A spin-5 Bose gas with collision energies 0, 6, 0, 2, 1, 1: bounds for all particle numbers

N bosons of spin f = 5 share one spatial mode, so each has 11 states. With n_F the number of pairs of total spin F = 0, 2, 4, 6, 8, 10,
H = 6 n₂ + 2 n₆ + n₈ + n₁₀.
Bound the ground-state energy E_N for every N, and the energy per pair e = lim 2E_N/N².

Bounds are rounded outwards (lower ones down, upper ones up). Gaps and percentages come from the printed numbers.

The energy per pair is linear in the fractions x_F of pairs with each F, and any condensate bounds it from above. In one Zeeman state the x_F are squared Clebsch–Gordan coefficients, and the energies are about 1 for |5⟩, 1 for |4⟩, 1.329 for |3⟩, 0.9349 for |2⟩, 1.884 for |1⟩ and 1.509 for |0⟩. The lowest has x = (0, 0, 35/143, 168/935, 252/1235, 120/323). Among all superpositions of two Zeeman states, the following have the two lowest interior minima. The state √p |4⟩ + √(1 − p) |−1⟩ has p² + (4580/2431) (1 − p)² + (2861/2431) p(1 − p), which is at most 0.901 at p = 0.759. The state √p |4⟩ + √(1 − p) |0⟩ has at most p² + 1.5086 (1 − p)² + (4262/2431) p(1 − p), which is at most 0.980 at p = 0.837. Varying all 11 amplitudes gives e ≤ 0.891, with x ≈ (0, 0.008, 0.178, 0.029, 0.464, 0.321).

For k = 1, …, 10, the rank-k multipole's square, N + 2 Σ R_k(F) n_F with the 6j symbol R_k(F) = 11{5 5 F; 5 5 k}, isn't negative. So G_k = Σ R_k(F) x_F ≥ −1/(N − 1), which tends to 0. Minimizing over the x_F under such conditions bounds e from below. Start from e ≥ 0 at x₀ = 1, and each time impose the violated one that gains most. Only the closest runners-up are named, and bounds come from the unrounded minima.
1. G₇ = (−6630 x₀ + 3366 x₂ − 2720 x₄ + 2439 x₆ + 1089 x₈ + 25 x₁₀)/6630 is −1 there. Imposing G₇ ≥ 0 gives e ≥ 0.714, at x₄ ≈ 0.286 and x₈ ≈ 0.714. In its place, G₁ (which was −1.0) would give 0.444, G₃ (which was −1.0) would give no gain and G₅ (which was −1.0) would give no gain.
2. G₂ = (390 x₀ + 277 x₂ + 60 x₄ − 149 x₆ − 174 x₈ + 225 x₁₀)/390 is −0.275 there. Imposing G₂ ≥ 0 gives e ≥ 0.803, at x₄ ≈ 0.196, x₈ ≈ 0.483 and x₁₀ ≈ 0.321. In its place, G₃ (which was −0.16) would give 0.803, G₁ (which was −0.048) would give 0.729 and G₄ (which was −0.021) would give 0.724.
All 10 now hold. As Σ x_F = 1,
6 x₂ + 2 x₆ + x₈ + x₁₀ = 512/637 + (102/49) G₇ + (16/49) G₂ + (606/637) x₀ + (2872/735) x₂ + (1061/1911) x₆,
so for every N, (512/637) N(N − 1) − (118/49) N ≤ 2E_N ≤ 0.891 N(N − 1).

Unrounded, the best condensate has, for k ≤ 8, G₁ ≈ 0.23, G₂ ≈ 3.6×10⁻⁵, G₃ ≈ 0.0087, G₄ ≈ 0.045, G₅ ≈ 0.25, G₆ ≈ 0.19, G₇ ≈ 0.019, G₈ ≈ 0.056. With its energy rounded up to 0.891, the excess of 0.088 over 0.803 comes from the certificate's terms (multiplier times value in the unrounded state), led by (102/49)·0.0192 for G₇ (45%), (2872/735)·0.00774 for x₂ (34%) and (1061/1911)·0.0290 for x₆ (18%). The other 3% is rounding.

Any q of the bosons have at least the q-particle ground energy, so that energy per pair also bounds e. It can be taken for the plain H, or after subtracting the best multiples of the G_k.
q | levels | e ≥, plain | e ≥, with G_k | gap | time
2 | 6 | 0.000 | 0.803 | 17% | <1 ms
3 | 18 | 0.427 | 0.803 | 17% | 0.1 s
4 | 55 | 0.592 | 0.804 | 16% | 0.3 s
6 | 338 | 0.729 | 0.806 | 16% | 0.4 s
Gaps are shares of 47/33 − 0.891, the gain over the mean pair energy. So 0.806 ≤ e ≤ 0.891, with the lower bound from the row q = 6, whose own certificate isn't printed. With the energy capped at that upper bound, the linear program proves that the optimal condensate has x₀ ≤ 0.041 and a spin per boson, √(30 G₁), of 1.44 to 3.90.

At finite N, the bounds on E_N are:
N | ≥ (same certificate) | ≥ (linear program at this N) | ≤ (diagonalization) | ≤ (condensate)
5 | 2.0 | 3.3 | 6.8 | 9.0
6 | 4.8 | 6.2 | 11.0 | 13.4
8 | 12.8 | 14.1 | 22.0 | 25.0
9 | 18.0 | 19.2 | 28.8 | 32.1
12 | 38.5 | 38.9 | 54.6 | 58.9